Sum-rule bounds on the π polarizability of 4-chloropyridine

4-Chloropyridine, C₅H₄ClN, is the planar ring N–CH–CH–C(Cl)–CH–CH, numbered 1 to 6 in that order, with Cl7 on C4. The ring atoms lie on a circle in the yz plane, with z pointing from its centre to N1 and numbers increasing from +z towards +y, and outside bonds are radial. Its bonds, and their symmetric copies, are N1–C2 = 1.33, C2–C3 = 1.40, C3–C4 = 1.40, C4–Cl7 = 1.74 and C–H = 1.09 Å. Ĥ is the Coulomb Hamiltonian of 8 π electrons (50 more are frozen) in 7 orbitals: π₁² π₂² π₃² π₄² of Hartree–Fock (RHF) in cc-pVDZ, and the 3 virtual π combinations closest to the STO-3G space. Its rounded integrals define a finite-basis problem, not the continuum one. Energies are in Eh, with totals counted from E(RHF) = −705.631 Eh. The Fock levels are π₁ −0.567 (20% on C4), π₂ −0.499 (61% on Cl7), π₃ −0.373 (25% on C4), π₄ −0.360 (26% each on C3 and C5), π₅ 0.194 (35% on C4), π₆ 0.211 (26% each on C2 and C6) and π₇ 0.430. Percentages are uncertified weights of orbitals on atoms and, below, of vectors in excitations i → a of the RHF determinant (only the largest are listed).

ψ is the lowest of 260 ¹A₁ states (in C₂v). An excited state n, at ω above it, has strength s = |⟨n|Z|ψ⟩|², where Z sums the electrons' coordinates. Bound α_zz = 2Σs/ω, and likewise α_yy, in atomic units, from the sums m_k = Σsωᵏ, which are expectation values in ψ, and a sharp floor under ω. Bounds are rounded outwards. Widths are taken from the printed bounds; other table entries, intermediate steps and diagnostics use unrounded values.

Z takes ψ into 259 excited ¹A₁ states, as 49% π₃ → π₅ and 41% π₄ → π₆. The lowest (37% π₃ → π₅) has ω ≥ Δ = 0.367. Both ψ and Δ come from an untimed diagonalization, and are then verified. The sums are m₀ = 4.90324, m₁ = 2.10927, m₂ = 0.929668 and m₃ = 0.429493. Putting every ω at Δ gives Unsöld's α_zz ≤ 2m₀/Δ = 9.8065/0.367 ≈ 26.8. The mean is a₁ = m₁/m₀ = 0.43018, so by convexity α_zz ≥ 9.8065/0.43018 ≈ 22.79. With the variance b₁² = m₂/m₀ − a₁² ≈ 0.00455, the worst case is a 2×2 matrix with elements a₁, b₁ and a* that has one level at Δ. That needs a* = 0.367 + 0.00455/(0.43018 − 0.367) ≈ 0.4390, so α_zz ≤ 9.8065/(0.43018 − 0.00455/0.4390) ≈ 23.36. From m₃ the true element is a₂ ≈ 0.8955, and 9.8065/(0.43018 − 0.00455/0.8955) ≈ 23.068 is a lower bound again. In general the sums through m_2k fix k Lanczos steps, and α_zz = 2m₀/(a₁ − b₁²/(a₂ − b₂²/…)). As the derivatives of 1/ω alternate in sign, this is too low when cut off after a_k (Gauss), and too high when closed by the a* that puts a pole at Δ (Radau):
k | a_k | b_k | a* | α_zz ≥ | ≤ | width/middle
1 | 0.4302 | 0.06745 | 0.4390 | 22.79 | 23.36 | 2.5%
2 | 0.8955 | 0.2406 | 0.4938 | 23.068 | 23.111 | 0.19%
3 | 1.097 | 0.4449 | 0.6949 | 23.0859 | 23.0926 | 0.029%

The 3 steps take 0.6 ms. At k = 2, Gauss puts the rounded strengths 4.806 at 0.421 and 0.097 at 0.905, and Radau 0.974 at 0.367, 3.876 at 0.438 and 0.053 at 1.014. The uncertified spectrum's main lines are 0.151 at 0.368 (37% π₃ → π₅), 4.50 at 0.419 (51% π₄ → π₆) and 0.0668 at 0.507 (70% π₂ → π₅). Radau's pole at Δ gives 23% of its bound, but the real level only 3.6% of α_zz. The upper side has 48% of the unrounded slack. The oscillator strengths sum to 2m₁ = 4.22, against 8 active electrons.

Y takes ψ into 230 excited ¹B₂ states, as 50% π₄ → π₅, 33% π₃ → π₆ and 8.2% π₂ → π₆. The lowest (45% π₄ → π₅) has ω ≥ Δ = 0.238. Here m₀ = 4.294, so α_yy ≤ 8.588/0.238 ≈ 36.1, and then:
k | a_k | b_k | a* | α_yy ≥ | ≤ | width/middle
1 | 0.4400 | 0.07817 | 0.2682 | 19.5 | 20.6 | 5.5%
2 | 0.8429 | 0.2898 | 0.3842 | 19.84 | 19.97 | 0.65%
3 | 0.7711 | 0.4673 | 0.8025 | 19.894 | 19.929 | 0.18%

By each table's last row, the difference α_zz − α_yy lies in [3.1569, 3.1986], and its sign is settled at k = 1. At a frequency ν < 0.367, 2/ω becomes 1/(ω − ν) + 1/(ω + ν). At k = 3, the ν² coefficient of α_zz lies in [130.13, 130.65], and α_zz(ν) in:
ν | k = 1 | k = 2 | k = 3
0.11 | [24.39, 25.23] | [24.749, 24.827] | [24.776, 24.792]
0.22 | [30.8, 33.6] | [31.69, 32.07] | [31.778, 31.877]
0.33 | [55.3, 90.4] | [59.6, 68.8] | [60.4, 63.9]